The best order of 6 unequal inverse-square repellers in a linear harmonic trap

6 classical particles move on the x axis: 3 of kind A (charge q = 1, trap energy 0.5x²) and 3 of kind B (charge q = 9, trap energy 4.5x²). A pair at distance r adds qq′/r². Find the order in the ground state, and enclose its energy E₀.

Bounds, including the cost of other orders, are rounded outwards (lower ones down, upper ones up), and the closest rival's energy down and its slack up. Percentages come from the printed bounds.

Clusters first. Write each trap energy as kx²/2. The k total 30, so Lagrange's identity bounds the trap energy below by Σ_pairs kk′r²/60, and each pair can be minimized alone.
pair | number | energy | best r | minimum
AA | 3 | (1/60)r² + 1/r² | 2.783 | 0.2582
AB | 9 | (3/20)r² + 9/r² | 2.783 | 2.3238
BB | 3 | (27/20)r² + 81/r² | 2.783 | 20.9141
So E₀ ≥ 84.43. The sum of a triple's three such pair energies has the minimum (certified as below) AAA 0.949 (×1), ABA 5.174 (×9), ABB 27.497 (×9), BBB 76.843 (×1). Each pair lies in 4 triples, and dividing the total by 4 gives E₀ ≥ 92.95. The 15 clusters of 4, divided by 6, give 101.10. The 6 clusters of 5, divided by 4, give 108.93.

In a fixed order each pair energy is convex in x′ − x, so it lies above its tangent at trial positions, a constant force 2qq′/r³. The particles then decouple. With G the net force on one from the others, minimizing kx²/2 − Gx gives E ≥ E_trial − Σ (kx − G)²/(2k) for that whole order. Take AABBBA at −4.25, −3.34, −1.85, 0.13, 2.14, 3.88. For each later particle, a row gives the distance, the pair energy and the force on that particle.
A₁ | 0.91, 1.20758, 2.654 | 2.4, 1.5625, 1.3021 | 4.38, 0.46913, 0.2142 | 6.39, 0.22041, 0.069 | 8.13, 0.01513, 0.0037
A₂ | 1.49, 4.05387, 5.4414 | 3.47, 0.74745, 0.4308 | 5.48, 0.2997, 0.1094 | 7.22, 0.01918, 0.0053
B₃ | 1.98, 20.66116, 20.8699 | 3.99, 5.08791, 2.5503 | 5.73, 0.27412, 0.0957
B₄ | 2.01, 20.04901, 19.9493 | 3.75, 0.64, 0.3413
B₅ | 1.74, 2.97265, 3.4168
particle | G | kx | slack
A₁ | −4.243 | −4.25 | 2.5×10⁻⁵
A₂ | −3.3329 | −3.34 | 2.5×10⁻⁵
B₃ | −16.7724 | −16.65 | 0.00083
B₄ | 1.2243 | 1.17 | 0.00016
B₅ | 19.2612 | 19.26 | 8.0×10⁻⁸
A₆ | 3.8628 | 3.88 | 0.00015
The rows' pair energies sum to 3.47475 + 5.1202 + 26.02319 + 20.68901 + 2.97265, and the trap adds 58.22175. The minimum for AABBBA is therefore in [116.5003, 116.5016].

trial for AABBBA | lower | upper | gap/E₀
equal spacing 1.6 from −4.6, matched to the equilibrium | 45 | 128 | 71%
equilibrium rounded to 0.1 | 114.2 | 116.7 | 2.1%
equilibrium rounded to 0.01 | 116.5003 | 116.5016 | 0.0011%
equilibrium rounded to 0.001 | 116.50125 | 116.50136 | 9.4×10⁻⁵%
Measured from the final upper bound, the cluster bounds leave 28%, 20%, 13% and 6.5%.

The closest rival, AAABBB, taken at −4.54, −3.68, −2.92, −1.57, 0.38, 2.43, has the unbalanced forces 0.034, 0.004, 0.012, −0.33, 0.545, −0.285, so it can't go below its energy less its slack, 119.222 − 0.028 = 119.194. Certifying all 10 orders (up to reflection) at their equilibria, in interval arithmetic, took 0.01 s.
rank | order | spacings | E, at least
1 | AABBBA | 0.91, 1.49, 1.98, 2.01, 1.74 | 116.50135
2 | AAABBB | 0.86, 0.76, 1.35, 1.96, 2.04 | 119.21
3 | ABABBA | 1.72, 1.21, 1.19, 1.99, 1.73 | 119.38
4 | AABBAB | 0.91, 1.48, 1.96, 1.21, 1.24 | 120.62
5 | AABABB | 0.90, 1.47, 1.20, 1.18, 2.02 | 121.02
6 | ABABAB | 1.72, 1.21, 1.18, 1.20, 1.23 | 123.60
7 | ABBAAB | 1.73, 1.98, 1.11, 0.60, 1.15 | 125.06
8 | ABAABB | 1.70, 1.13, 0.59, 1.10, 2.01 | 125.48
9 | BAABAB | 1.14, 0.59, 1.11, 1.19, 1.22 | 129.37
10 | BAAABB | 1.11, 0.56, 0.55, 1.07, 1.99 | 132.07
The first equilibrium's energy is at most 116.50136. So 116.50135 ≤ E₀ ≤ 116.50136, and the ground state is AABBBA. Any inequivalent order costs at least 2.7 more, about 2.3% of E₀.